Does a stack of two dielectric layers reflect at every angle up to 90°?

An infinite stack of period 1 has thicknesses d = 0.6 and 0.4 and permittivities ε = 8 and 20. Let ν be the period over the vacuum wavelength, and λ = (2πν)². Light that has angle θ in vacuum obeys −(p u′)′ = λ w u, with p = 1 and w = ε − sin²θ for TE waves, or p = 1/ε and w = 1 − sin²θ/ε for TM waves. The first gap runs from ν₁ to ν₂. Is any frequency in it for both polarizations and all θ ≤ 90°?

Bounds are rounded outwards (lower ones down, upper ones up). Percentages come from the printed numbers.

As θ grows w falls, so by min–max every edge rises, and only ν₂ at 0° and ν₁ at 90° matter. At 0° the two polarizations have the same bands, so start there with TE. The edges are the two lowest antiperiodic eigenvalues λⱼ = 1/xⱼ, and by Hadamard's theorem the period's transfer matrix has (2 + tr T)/4 = Π(1 − λxⱼ). A layer with r = d/p, m = wd and φ² = λrm multiplies (u, pu′) by [[cos φ, r sin φ/φ], [−λm sin φ/φ, cos φ]]. The running product T is a power series with exact rational coefficients, shown here cut short and rounded:

through layer | r | m | T₁₁ | T₁₂ | T₂₁ | T₂₂
1 | 0.6 | 4.8 | 1 − 1.44λ + 0.3456λ² | 0.6 − 0.288λ | −4.8λ + 2.304λ² | 1 − 1.44λ + 0.3456λ²
2 | 0.4 | 8 | 1 − 4.96λ + 5.0219λ² | 1 − 2.0373λ | −12.8λ + 25.771λ² | 1 − 7.84λ + 7.9403λ²

The full, unrounded product has
(2 + tr T)/4 ≈ 1 − 3.2 λ + 3.24053 λ² − 1.31259 λ³ + 0.284821 λ⁴ − 0.0384558 λ⁵ + …

The xⱼ are the Green's operator's eigenvalues, all positive, and Newton's identities give its traces sₙ = Σ xⱼⁿ:
s₁ = Σr Σm/4 = 1×12.8/4 = 3.2
s₂ ≈ 3.2 s₁ − 3.24053 × 2 ≈ 3.75894
s₃ ≈ 3.2 s₂ − 3.24053 s₁ + 1.31259 × 3 ≈ 5.59668
s₄ ≈ 3.2 s₃ − 3.24053 s₂ + 1.31259 s₁ − 0.284821 × 4 ≈ 8.78942
s₅ ≈ 3.2 s₄ − 3.24053 s₃ + 1.31259 s₂ − 0.284821 s₁ + 0.0384558 × 5 ≈ 14.2047

Since x₁ ≤ s₁, ν₁ ≥ 0.0889 (Lyapunov, Krein). The ratio sₙ/sₙ₋₁ bounds x₁ from below, being a weighted mean of the xⱼ. Likewise the roots of (s₃ − xs₂)(s₅ − xs₄) = (s₄ − xs₃)² are Ritz values, and bound x₁ and x₂ from below. From these s₂ to s₅, x² − 2.4492x + 1.3084 ≈ 0, so x₁ ≥ 1.6619 and x₂ ≥ 0.787. Each leaves less of s₅ for the other: x₁⁵ + x₂⁵ ≤ s₅, with x₂ ≤ x₁, gives x₁ ≤ 1.6929 and x₂ ≤ 1.09. The exact traces confirm all four. Without rounding, in terms of ν = 1/(2π√x), and ending at other traces, against a true gap of about 0.041437 (uncertified, from the roots of 2 + tr T):

last trace | ν₁ | ν₂ | share of the gap proved
1 | ≥ 0.0889 | ≥ 0.125 | none
2 | [0.114, 0.147] | ≥ 0.135 | none
3 | [0.119, 0.131] | ≥ 0.138 | 16.9%
4 | [0.1213, 0.1263] | [0.142, 0.298] | 37.9%
5 | [0.1223, 0.1235] | [0.152, 0.180] | 68.8%
6 | [0.12266, 0.12279] | [0.1612, 0.1663] | 92.7%
7 | [0.1227072, 0.1227172] | [0.16366, 0.16445] | 98.8%
8 | [0.1227106, 0.1227115] | [0.16407, 0.16420] | 99.8%
9 | [0.1227109, 0.1227110] | [0.164136, 0.164155] | 99.97%

For TM at 90°:

through layer | r | m | T₁₁ | T₁₂ | T₂₁ | T₂₂
1 | 4.8 | 0.525 | 1 − 1.26λ + 0.2646λ² | 4.8 − 2.016λ | −0.525λ + 0.2205λ² | 1 − 1.26λ + 0.2646λ²
2 | 8 | 0.38 | 1 − 6.98λ + 6.4569λ² | 12.8 − 23.445λ | −0.905λ + 1.6898λ² | 1 − 4.604λ + 4.2551λ²

The full, unrounded product has
(2 + tr T)/4 ≈ 1 − 2.896 λ + 2.67799 λ² − 0.990468 λ³ + 0.196248 λ⁴ − 0.0241943 λ⁵ + …

s₁ = Σr Σm/4 = 12.8×0.905/4 = 2.896
s₂ ≈ 2.896 s₁ − 2.67799 × 2 ≈ 3.03084
s₃ ≈ 2.896 s₂ − 2.67799 s₁ + 0.990468 × 3 ≈ 3.99326
s₄ ≈ 2.896 s₃ − 2.67799 s₂ + 0.990468 s₁ − 0.196248 × 4 ≈ 5.53133
s₅ ≈ 2.896 s₄ − 2.67799 s₃ + 0.990468 s₂ − 0.196248 s₁ + 0.0241943 × 5 ≈ 7.87941

From these s₂ to s₅, x² − 2.1910x + 1.0617 ≈ 0, so x₁ ≥ 1.4675 and x₂ ≥ 0.723. Then x₁ ≤ 1.5035 and x₂ ≤ 1.02. The exact traces confirm all four. Without rounding, in terms of ν = 1/(2π√x), and ending at other traces, against a true gap of about 0.039455:

last trace | ν₁ | ν₂ | share of the gap proved
1 | ≥ 0.0935 | ≥ 0.132 | none
2 | [0.120, 0.156] | ≥ 0.143 | none
3 | [0.126, 0.139] | ≥ 0.145 | 15.2%
4 | [0.1285, 0.1345] | [0.149, 0.322] | 36.8%
5 | [0.1298, 0.1314] | [0.158, 0.188] | 67.4%
6 | [0.13029, 0.13048] | [0.1668, 0.1721] | 92.1%
7 | [0.130357, 0.130373] | [0.16932, 0.17014] | 98.7%
8 | [0.1303625, 0.1303639] | [0.16974, 0.16987] | 99.8%
9 | [0.1303629, 0.1303631] | [0.169806, 0.169825] | 99.97%

So ν₁ at 90° lies in [0.1303629, 0.1303631] for TM, and nine traces likewise put it in [0.12654, 0.12655] for TE, against [0.164136, 0.164155] for ν₂ at 0°. Hence 0.1303631 < ν < 0.164136 is in the gap throughout, which is 82% of the gap proved at 0°.